The minimal polynomial of an Ising model with Dzyaloshinskii–Moriya terms on an open chain of three sites

Each site has a spin ½ with Pauli matrices X, Y, Z, and a string is a product of these. Without writing a matrix, find the lowest eigenvalue E₀ of
  (a) H = Z₁Z₂ + Z₂Z₃ + 2X₁Z₂ − 2Z₁X₂ + X₂Z₃ − Z₂X₃
  (b) H = −2Z₁Z₂ − 2Z₂Z₃ + X₁Z₂ − Z₁X₂ + X₂Z₃ − Z₂X₃

Bounds are rounded outwards (lower ones down, upper ones up). Percentages come from the rounded numbers as printed, and are rounded up.

(a) In H², only commuting pairs leave cross terms:
  2(Z₁Z₂)(Z₂Z₃) = 2Z₁Z₃
  2(Z₁Z₂)(−Z₂X₃) = −2Z₁X₃
  2(Z₂Z₃)(2X₁Z₂) = 4X₁Z₃
  2(2X₁Z₂)(−2Z₁X₂) = −8Y₁Y₂
  2(2X₁Z₂)(−Z₂X₃) = −4X₁X₃
  2(−2Z₁X₂)(X₂Z₃) = −4Z₁Z₃
  2(X₂Z₃)(−Z₂X₃) = −2Y₂Y₃
Multiplying on,
  H² = 12 − 2Z₁Z₃ − 2Z₁X₃ + 4X₁Z₃ − 8Y₁Y₂ − 4X₁X₃ − 2Y₂Y₃
  H³ = 12Z₁Z₂ + 18Z₂Z₃ + 48X₁Z₂ − 42Z₁X₂ + 18X₂Z₃ − 24Z₂X₃ + 6X₂X₃ + 12X₁X₂
  H⁴ = 252 − 48Z₁Z₃ − 48Z₁X₃ + 96X₁Z₃ − 192Y₁Y₂ − 96X₁X₃ − 48Y₂Y₃

Try H⁴ = a + bH + cH² + dH³. Four of the coefficients require
  Z₁Z₃: −2c = −48
  X₂X₃: 6d = 0
  constant: a + 12c = 252
  Z₁Z₂: b + 12d = 0
The only solution is a = −36, b = 0, c = 24, d = 0, and it fits every string. No lower degree works, so the eigenvalues are exactly the roots of x⁴ − 24x² + 36 = (x² − 6x + 6)(x² + 6x + 6). The factor x² + 6x + 6 first vanishes at −3 − √3 ≈ −4.73 and x² − 6x + 6 first vanishes at 3 − √3 ≈ 1.27. The lowest root is −3 − √3 ≈ −4.7321.

Dividing out that root leaves q(x) = x³ + (−3 − √3)x² + (−12 + 6√3)x + 18 − 6√3, with q(E₀) = −72 − 72√3, and the projector on the lowest level is
  q(H)/q(E₀) = (1/4)[1 + (−1/2 + √3/6)Z₁Z₂ − (1/3)Z₂Z₃ + (−1/3 − √3/3)X₁Z₂ + (1/2 + √3/6)Z₁X₂ − (1/3)X₂Z₃ + (1/6 + √3/6)Z₂X₃ − (√3/9)Z₁Z₃ − (√3/9)Z₁X₃ + (2√3/9)X₁Z₃ − (4√3/9)Y₁Y₂ − (2√3/9)X₁X₃ − (√3/9)Y₂Y₃ + (1/6 − √3/6)X₂X₃ + (1/3 − √3/3)X₁X₂].
Its trace is 8·(1/4) = 2, the number of ground states, and each coefficient in the bracket is that string's mean over them. As a check, ⟨H⟩ = −1/2 + √3/6 − 1/3 + 2·(−1/3 − √3/3) − 2·(1/2 + √3/6) − 1/3 − 1/6 − √3/6 = −3 − √3.

(b) The cross terms are
  2(−2Z₁Z₂)(−2Z₂Z₃) = 8Z₁Z₃
  2(−2Z₁Z₂)(−Z₂X₃) = 4Z₁X₃
  2(−2Z₂Z₃)(X₁Z₂) = −4X₁Z₃
  2(X₁Z₂)(−Z₁X₂) = −2Y₁Y₂
  2(X₁Z₂)(−Z₂X₃) = −2X₁X₃
  2(−Z₁X₂)(X₂Z₃) = −2Z₁Z₃
  2(X₂Z₃)(−Z₂X₃) = −2Y₂Y₃
Multiplying on,
  H² = 12 + 6Z₁Z₃ + 4Z₁X₃ − 4X₁Z₃ − 2Y₁Y₂ − 2X₁X₃ − 2Y₂Y₃
  H³ = −40Z₁Z₂ − 40Z₂Z₃ + 24X₁Z₂ − 8Z₁X₂ + 8X₂Z₃ − 24Z₂X₃ − 8X₂X₃ − 8X₁X₂
  H⁴ = 224 + 144Z₁Z₃ + 96Z₁X₃ − 96X₁Z₃ − 48Y₁Y₂ − 48X₁X₃ − 48Y₂Y₃

Try H⁴ = a + bH + cH² + dH³. Four of the coefficients require
  Z₁Z₃: 6c = 144
  X₂X₃: −8d = 0
  constant: a + 12c = 224
  Z₁Z₂: −2b − 40d = 0
The only solution is a = −64, b = 0, c = 24, d = 0, which fits every string and gives x⁴ − 24x² + 64. The largest x² is 12 + 4√5 ≈ 20.9443, so E₀ = −√(12 + 4√5).

For comparison, take the state (unnormalized, with Z = 1 on ↑):
  7|↑↑↑⟩ + 2|↑↑↓⟩ + |↑↓↓⟩ − 2|↓↑↑⟩ + |↓↓↑⟩ on sites 1, 2 and 3, with ⟨X₁Z₂⟩ = −28/59, ⟨Z₁X₂⟩ = 8/59, ⟨Z₁Z₂⟩ = ⟨Z₂Z₃⟩ = 49/59, ⟨X₂Z₃⟩ = −8/59, ⟨Z₂X₃⟩ = 28/59
This gives ⟨H⟩ = −2·(49/59) − 2·(49/59) − 28/59 − 8/59 − 8/59 − 28/59 = −268/59 ≤ −4.5423. So −4.5765 ≤ E₀ ≤ −4.5764, and that state misses at most 0.75% of E₀.